Choosing operators to bound an electron attachment energy: one N–H σ bond and one N–N π bond of hydrazoic acid with its N2–N1–H angle at 95°

Hydrazoic acid (HN₃, SMILES N=[N+]=[N-], with its heavy atoms numbered from the left), with its N2–N1–H angle set to 95°. Bond lengths in Å: N2–N3 1.12; N1–H 1.00. We keep 4 electrons in 4 atom-centred combinations of RHF/6-31G orbitals, and freeze the other 18. They are 1 = sp(N1→H), 2 = s(H), 3 = p(N2), 4 = p(N3).

Let a_p and b_p remove an up and a down electron from orbital p, and E_pq = a_p†a_q + b_p†b_q. Then H = Σ h_pq E_pq + ½ Σ (pq|rs) (E_pq E_rs − δ_qr E_ps) is defined by these rounded integrals, with h_pq = h_qp and (pq|rs) = (qp|rs) = (rs|pq). Any others are set to zero. That can drop small repulsion integrals. With that and the rounding, this H is only a model of the active space. Energies are in millihartree.
h11 = −1867, h22 = −1470, h33 = −1827, h44 = −1354, h12 = −453, h13 = 144, h14 = −47, h23 = 46, h24 = −16, h34 = −200
(11|11) = 930, (11|22) = 519, (11|33) = 384, (11|44) = 233, (22|22) = 815, (22|33) = 305, (22|44) = 194, (33|33) = 777, (33|44) = 395, (44|44) = 720
(12|12) = 17, (13|13) = 3, (14|14) = 3, (23|23) = 2, (34|34) = 6
(11|13) = 7, (11|14) = 6, (11|34) = −15, (22|12) = 43, (22|14) = 6, (22|23) = 2, (22|24) = −5, (22|34) = −4, (33|14) = −3, (33|34) = −9, (44|12) = −2, (44|13) = 3, (44|14) = −6, (44|34) = −4
(12|14) = 2

Let E₁ be the lowest energy of this finite-basis H for 4 electrons with total spin 0 (sector 1), and E₂ that for 5 electrons with total spin 1/2 (sector 2), in the same orbitals. To bound E₂ − E₁ we need both energies from both sides. ⟨H⟩ is linear in the moments γ_pq = ⟨E_pq⟩ and Γ(pq|rs) = ⟨E_pq E_rs⟩ − δ_qr γ_ps, the spin-free one- and two-electron reduced density matrices (RDMs). As H is real, we can take the state to be real, with γ_pq = γ_qp and Γ(pq|rs) = Γ(rs|pq) = Γ(qp|sr). Minimizing ⟨H⟩ over all values of the moments that meet a chosen set of necessary conditions is a semidefinite program, and gives a lower bound (the variational 2-RDM method, or bootstrap).

Our operators are the excitations E_pq, the triplet excitations M_pq = √6 b_p†a_q, the singlet pairs S_pq = b_q a_p + b_p a_q, the triplet pairs T_pq = √6 a_q a_p, the hole pairs S† and T†, and c_p = √2 a_p and c†. The square roots only clear fractions. Averaging a state over all directions of its spin leaves γ and Γ unchanged, so we always do so, for trial states too. Then γ and Γ determine the averages of our operators' products. Normal ordering gives
⟨S_pq†S_rs⟩ = Γ(pr|qs) + Γ(ps|qr)
⟨T_pq†T_rs⟩ = Γ(pr|qs) − Γ(ps|qr)
For holes, add 2δ_pq w_rs + 2δ_rs w_pq − δ_ps w_rq − δ_rq w_ps to each Γ(pq|rs), where w = δ − γ.

The N-representability conditions that we impose are:
- Sum rules, two for the number of electrons and one for the total spin: in sector 1, Σ γ_pp = 4, Σ_r Γ(pq|rr) = 3γ_pq and Σ_r Γ(pr|rq) = 0, and in sector 2, Σ γ_pp = 5, Σ_r Γ(pq|rr) = 4γ_pq and Σ Γ(pq|qp) = −4.
- Box bounds: 0 ≤ γ_pp ≤ 2, 0 ≤ Γ(pp|qq) ≤ 4, and any other γ is within ±1 and Γ within ±2.
- ⟨A†A⟩ ≥ 0 for each single operator A above.
- The square O†O has ⟨O†O⟩ ≥ 0 for every real combination O of the operators in a chosen basis, so that their moment matrix ⟨A†B⟩ is positive semidefinite. It has a block for each type of operator, and the constant 1 counts as type E. Complete blocks give the P (S, T), Q (S†, T†) and G (E, M) conditions.

This H is small enough to diagonalize, so we do that first. To make a trial state for each sector, we take the main kets of its exact lowest state, and optimize and round their amplitudes. Each trial state, which we don't normalize, gives an upper bound. In its kets, pq creates the singlet pair a_p†b_q† + a_q†b_p†, pp creates a_p†b_p†, and a lone p creates a_p†.
ψ₁ = 100|11 34⟩ + 94|12 34⟩ + 86|11 33⟩ + 81|12 33⟩ + 58|11 44⟩ + 56|22 34⟩ + 51|22 33⟩ + 50|12 44⟩ + 34|14 33⟩ + 29|22 44⟩ + 28|24 33⟩ − 22|13 44⟩ − 17|23 44⟩ + 8|11 24⟩ + 7|11 23⟩ + 6|33 44⟩ − 4|13 22⟩ − 4|14 22⟩ + 4|14 23⟩
Its energy is U₁ ≈ −5581.298, and its correlation energy, counted from the determinant of its most occupied natural orbitals, is 45. The orbitals hold 1.19, 0.75, 1.18 and 0.87 electrons, each rounded separately.

ψ₂ = 100|12 33 4⟩ + 99|11 33 4⟩ − 79|11 44 3⟩ − 74|12 44 3⟩ + 70|22 33 4⟩ − 50|22 44 3⟩ − 22|33 44 1⟩ − 20|33 44 2⟩ − 15|11 44 2⟩ + 12|11 23 4⟩ − 11|11 34 2⟩ − 9|11 33 2⟩ + 9|22 44 1⟩ − 8|13 22 4⟩ + 7|13 44 2⟩ + 7|22 34 1⟩ + 6|22 33 1⟩ − 5|14 33 2⟩
Its energy is U₂ ≈ −5373.223, and its correlation energy, counted from the determinant of its most occupied natural orbitals, is 18.2. The orbitals hold 1.16, 0.85, 1.62 and 1.37 electrons. We also solve each sector with complete blocks beforehand, and use those bounds and the exact energies to decide when to stop.

Each sector's gap is its U minus its lower bound, a gain is a rise of that bound, and the window on E₂ − E₁ is the sum of the two gaps. We use one basis for both sectors. We start with these operators in the basis:
Complete blocks: E, M, S, T
The bounds are then −5582.730 and −5381.50.

At each step we look for single operators or groups of up to three that would rule out either sector's minimizer, and shortlist them by cheap estimates that use the trial states. We try each candidate by solving both sectors again, and keep the one that narrows the window most per operator. Those that we show or work through are picked afterwards: the winner, the best for each sector alone, and a sample that favours the better ones. We give each with the lowest eigenvalue that its block would have at each sector's minimizer. It can gain only where that is negative. Choices are made before rounding, and ties or very near ties are broken arbitrarily. Gains, losses and computed bounds follow from the rounded gaps, so a very small gain or loss shows as zero. Moments, matrix entries, weights and other diagnostics are each rounded from unrounded values, so they can disagree in the last digits, or show as zero when small. Numbers are computed in floating point unless they are called proved. Proved bounds are rounded outwards, and their differences come from the printed numbers. By the minimizer we mean the optimal moments, taken near their analytic centre if they aren't unique.

The dual solution is a certificate: it writes ⟨H⟩ as the bound plus nonnegative terms, such as weighted squares. A term's slack is its value in ψ, so the slacks add up to the gap and show where the bound, or ψ, falls short. In a tight certificate, an operator's square can therefore have a large weight only if the operator nearly annihilates ψ. A certificate's split into squares isn't unique, so squares that we quote in different places can come from different splits.

Step 1. The gaps are 1.432 and 8.28. We try 12 candidates, and show 8.
Sector 2. Terms with most slack, taking at most one from each block: the square of E22 + 0.82 E11 + 0.28 E12 − 2.03 + … with weight 499 has 3.5; the square of S33† with weight 61 has 1.3.
The minimizer in sector 2 has Γ(44|44) = 0.702 (0.75 in ψ₂), γ34 = 0.504 (0.481 in ψ₂; coefficient −400 in ⟨H⟩, counting every term with this moment), γ33 = 1.59, γ44 = 1.351, Γ(33|44) = 1.95, Γ(34|43) = −0.88 and Γ(34|44) = 0.464. For O = S44† + 0.5 S34†,
⟨O†O⟩ = [4 − 4γ44 + 2Γ(44|44)] + 0.25[2 − γ33 − γ44 + Γ(33|44) + Γ(34|43)] + [2Γ(34|44) − 2γ34] = 0.000 + 0.032 − 0.080 = −0.048, against less than 0.0001 in ψ₂.
add | eigenvalue in sector 1 | in sector 2 | gain in sector 1 | in sector 2
S11†, S12†, S22† | −0.0060 | −0.012 | 0.410 | 1.70
S14†, S33† | 0.23 | −0.043 | 0.000 | 3.18
S23†, S33† | 0.36 | −0.033 | 0.000 | 1.83
S34†, S44† | 0.0022 | −0.038 | 0.000 | 3.66
T12†, T13† | 0.0032 | −0.019 | 0.000 | 2.01
T12†, T14† | 0.018 | −0.019 | 0.000 | 1.98
T12†, T23† | 0.0022 | −0.017 | 0.000 | 1.84
T12†, T24† | 0.017 | −0.020 | 0.000 | 2.06
We keep S34† and S44†.

Step 2. The gaps are 1.432 and 4.62. We try 15 candidates, and show 7.
Sector 1. Terms with most slack: the square of E33 − 0.67 E22 − 0.43 E11 − 0.4 E34 + … with weight 132 has 0.50; the square of S34 − 0.73 S33 − 0.64 S44 − 0.3 S23 + … with weight 96 has 0.41; the square of M34 − 0.93 M33 − 0.6 M44 + 0.47 M11 + … with weight 25 has 0.12.
Sector 2. The off-diagonal moments that lower the minimizer's energy most, relative to ψ₂, are γ13 = −0.195 (−0.179 in ψ₂; coefficient 288 in ⟨H⟩), γ34 = 0.488 (0.481 in ψ₂; coefficient −400 in ⟨H⟩) and γ14 = 0.113 (0.100 in ψ₂; coefficient −94 in ⟨H⟩).
The minimizer in sector 2 has Γ(33|33) = 1.20 (1.25 in ψ₂). For A = S33† and B = S34†,
⟨A†A⟩ = 4 − 4γ33 + 2Γ(33|33) = 0
⟨A†B⟩ = −2γ34 + 2Γ(33|34) = −0.037, ⟨B†B⟩ = 2 − γ33 − γ44 + Γ(33|44) + Γ(34|43) = 0.07
So O = A + 0.4B has ⟨O†O⟩ = −0.018, against 0.0060 in ψ₂.
add | eigenvalue 1 | eigenvalue 2 | gain 1 | gain 2
S11†, S12†, S33† | −0.016 | −0.041 | 0.122 | 1.48
S12†, S22† | −0.0036 | −0.042 | 0.014 | 0.39
S12†, S22†, S33† | −0.023 | −0.053 | 0.447 | 1.73
S13† | 0.0008 | −0.0037 | 0.000 | 0.06
S13†, S33† | −0.0070 | −0.019 | 0.504 | 1.14
S24† | 0.0006 | −0.000066 | 0.000 | 0.00
S33† | −0.0013 | −0.016 | 0.020 | 1.09
We keep S33†, which puts a singlet pair into p(N2). The operator S33† + 0.8 S34† puts an electron into the bonding combination of p(N2) and p(N3), φ3 + 0.8φ4 (where φ_p is orbital p), which already holds 1.99 electrons. So its square averages to only 0.00014 in ψ₂, against 0.021 for S33† alone. The new certificate in sector 2 has S33† in the square of S33† + 0.66 S34† + 0.13 S44†, with weight 85, and its cross terms with S33† supply −227 of the coefficient −400 of γ34 in ⟨H⟩.

Step 3. The gaps are 1.412 and 3.53. We try 14 candidates, and show 9.
Sector 2. Slack in each block or other part of the certificate, leaving out any that rounds to zero: E 2.07, M 0.81, S 0.46, S† 0.19.
Sector 2. Terms with most slack: the square of E22 + 0.74 E11 + 0.3 E12 − 2.03 + … with weight 542 has 1.7; the square of M12 + 0.98 M22 − 0.36 M21 − 0.14 M32 + … with weight 87 has 0.37.
The minimizer in sector 2 has Γ(33|33) = 1.221 (1.245 in ψ₂) and Γ(44|44) = 0.736 (0.746 in ψ₂). For A = S44†, B = S33† and C = S12†,
⟨A†A⟩ = 4 − 4γ44 + 2Γ(44|44) = 0.0123
⟨A†B⟩ = 2Γ(34|34) = 0.0157, ⟨B†B⟩ = 4 − 4γ33 + 2Γ(33|33) = 0.020
⟨A†C⟩ = 2Γ(14|24) = −0.071, ⟨B†C⟩ = 2Γ(13|23) = 0.025, ⟨C†C⟩ = 2 − γ11 − γ22 + Γ(11|22) + Γ(12|21) = 1.14
So O = A − 0.7B + 0.1C has ⟨O†O⟩ = −0.0062, against 0.012 in ψ₂.
add | eigenvalue 1 | eigenvalue 2 | gain 1 | gain 2
S11†, S12†, S13† | −0.036 | −0.059 | 0.677 | 1.95
S11†, S12†, S22† | −0.038 | −0.055 | 0.633 | 1.73
S12† | −0.00013 | −0.0045 | 0.003 | 0.20
S12†, S22† | −0.024 | −0.048 | 0.427 | 0.64
S13† | −0.0067 | −0.0030 | 0.484 | 0.05
S24† | −0.0038 | −0.0068 | 0.175 | 0.19
T12†, T13† | 0.0031 | −0.017 | 0.000 | 1.59
T12†, T14† | 0.018 | −0.017 | 0.000 | 1.50
T12†, T24† | 0.016 | −0.018 | 0.000 | 1.72
We keep S11†, S12† and S13†. The operator S12† + 1.2 S11† puts an electron into the bonding combination of s(H) and sp(N1→H), φ2 + 1.2φ1, which already holds 1.96 electrons. So its square averages to only 0.062 in ψ₂, against 1.1 for S12† alone. The new certificate in sector 2 has S12† in the square of S11† + 0.64 S12† − 0.29 S13† + …, with weight 194, and its cross terms with S12† supply −496 of the coefficient −906 of γ12 in ⟨H⟩.

Step 4. The gaps are 0.735 and 1.575. We try 8 candidates, and show 6.
Sector 1. Slack by part: E 0.18, M 0.22, S 0.24, S† 0.07, T 0.03.
Sector 1. Terms with most slack: the square of S34 − 0.9 S44 − 0.57 S33 − 0.19 S13 + … with weight 96 has 0.22; the square of M11 − 0.64 M12 + 0.56 M21 + 0.3 M33 + … with weight 86 has 0.10; the square of E22 − 0.43 E33 + 0.42 E12 − 0.75 + … with weight 185 has 0.09.
The minimizer in sector 2 has γ22 = 0.859 (0.853 in ψ₂) and γ14 = 0.112 (0.100 in ψ₂; coefficient −94 in ⟨H⟩). For A = T12† and B = T24†,
⟨A†A⟩ = 6 − 3γ11 − 3γ22 + Γ(11|22) − Γ(12|21) = 0.044
⟨A†B⟩ = 3γ14 + Γ(12|24) − Γ(14|22) = 0.237, ⟨B†B⟩ = 6 − 3γ22 − 3γ44 + Γ(22|44) − Γ(24|42) = 1.09
So O = A − 0.2B has ⟨O†O⟩ = −0.0072, against 0.0011 in ψ₂.
add | eigenvalue 1 | eigenvalue 2 | gain 1 | gain 2
S14† | −0.00070 | −0.00078 | 0.024 | 0.025
S23† | −0.0021 | −0.0025 | 0.047 | 0.198
S24† | −0.00034 | −0.0019 | 0.005 | 0.145
T12†, T13† | 0.0037 | −0.0051 | 0.000 | 0.301
T12†, T23† | 0.0015 | −0.0059 | 0.000 | 0.385
T12†, T24† | 0.013 | −0.0073 | 0.000 | 0.476
We keep S23†, which puts a singlet pair into s(H) and p(N2). The new certificate in sector 2 has S23† in the square of S11† + 0.63 S12† + 0.2 S23† − 0.08 S13† + …, with weight 200.

Step 5. The gaps are 0.688 and 1.377. We try 9 candidates, and show 7.
The minimizer in sector 2 has γ22 = 0.859 (0.853 in ψ₂) and γ14 = 0.112 (0.100 in ψ₂; coefficient −94 in ⟨H⟩). For A = T12†, B = T14† and C = T24†,
⟨A†A⟩ = 6 − 3γ11 − 3γ22 + Γ(11|22) − Γ(12|21) = 0.0447
⟨A†B⟩ = −3γ24 + Γ(11|24) − Γ(12|41) = −0.195, ⟨B†B⟩ = 6 − 3γ11 − 3γ44 + Γ(11|44) − Γ(14|41) = 0.77
⟨A†C⟩ = 3γ14 + Γ(12|24) − Γ(14|22) = 0.233, ⟨B†C⟩ = −3γ12 + Γ(12|44) − Γ(14|42) = −0.89, ⟨C†C⟩ = 6 − 3γ22 − 3γ44 + Γ(22|44) − Γ(24|42) = 1.10
So O = A + 0.1B − 0.1C has ⟨O†O⟩ = −0.0044, against 0.0017 in ψ₂.
add | eigenvalue 1 | eigenvalue 2 | gain 1 | gain 2
S14† | −0.00038 | −0.0023 | 0.015 | 0.086
S14†, S22†, S24† | −0.0016 | −0.0054 | 0.075 | 0.364
S14†, S24† | −0.00093 | −0.0024 | 0.044 | 0.111
S22† | −0.00080 | −0.0052 | 0.007 | 0.292
S24† | −0.00011 | −0.00078 | 0.003 | 0.023
T12†, T14†, T24† | 0.012 | −0.0054 | 0.000 | 0.405
T12†, T23† | 0.0011 | −0.0042 | 0.000 | 0.272
We keep S22†, which puts a singlet pair into s(H). The operator S22† + 1.2 S12† puts an electron into the bonding combination of s(H) and sp(N1→H), φ2 + 1.2φ1, which already holds 1.96 electrons. So its square averages to only 0.071 in ψ₂, against 1.1 for S22† alone. The new certificate in sector 2 has S22† in the square of S22† + 0.8 S12† − 0.49 S23† − 0.37 S11† + …, with weight 117, and its cross terms with S22† supply −373 of the coefficient −906 of γ12 in ⟨H⟩.

With 8 operators added, the gaps are 0.681 and 1.085. We stop here, because little is left to gain in this way. Complete blocks would leave 0.613 and 0.567. This is what each of the earlier choices is now worth:
operators | loss in sector 1 if removed | in sector 2
S34†, S44† | 0.142 | 1.721
S33† | 0.203 | 0.400
S11†, S12†, S13† | 0.513 | 2.07
S23† | 0.019 | 0.375

The sum-of-squares certificate for the conditions that we chose, rounded to rational numbers and verified in exact arithmetic, proves E₁ ≥ −5581.980. These are some of its main squares:
weight | operator | slack
609 | E22 + 0.52 E11 + 0.27 E12 − 1.71 + … | 0.07
114 | M11 − 0.7 M12 + 0.67 M33 + 0.65 M44 + … | 0.08
92 | S34 − 0.97 S44 − 0.53 S33 + 0.22 S14 + … | 0.16
53 | M44 + 0.7 M33 − 0.57 M43 − 0.37 M34 + … | 0.08
The sum E11 + E22 counts the electrons in sp(N1→H) and s(H) together, and that number fluctuates much less than its parts: its variance is 0.057 in ψ₁, against 0.39 for E22 alone.

The sum-of-squares certificate for the conditions that we chose, rounded to rational numbers and verified in exact arithmetic, proves E₂ ≥ −5374.309. These are some of its main squares:
weight | operator | slack
397 | E22 + 0.71 E11 + 0.18 E12 − 1.95 + … | 0.25
117 | S22† + 0.8 S12† − 0.49 S23† − 0.37 S11† + … | 0.04
106 | M12 + 0.88 M22 − 0.38 M21 − 0.28 M32 + … | 0.18
36 | M34 + 0.76 M44 + 0.55 M33 + 0.41 M43 + … | 0.06
The sum E11 + E22 counts the electrons in sp(N1→H) and s(H) together, and that number fluctuates much less than its parts: its variance is 0.041 in ψ₂, against 0.39 for E22 alone.

With the trial states, we have proved −5581.980 ≤ E₁ ≤ −5581.298 and −5374.309 ≤ E₂ ≤ −5373.222, and so 206.989 ≤ E₂ − E₁ ≤ 208.758. In particular, sector 1 is the lower. This holds for this rounded H, and is not a bound for the real molecule. Our earlier diagonalization gave E₂ − E₁ ≈ 208.063.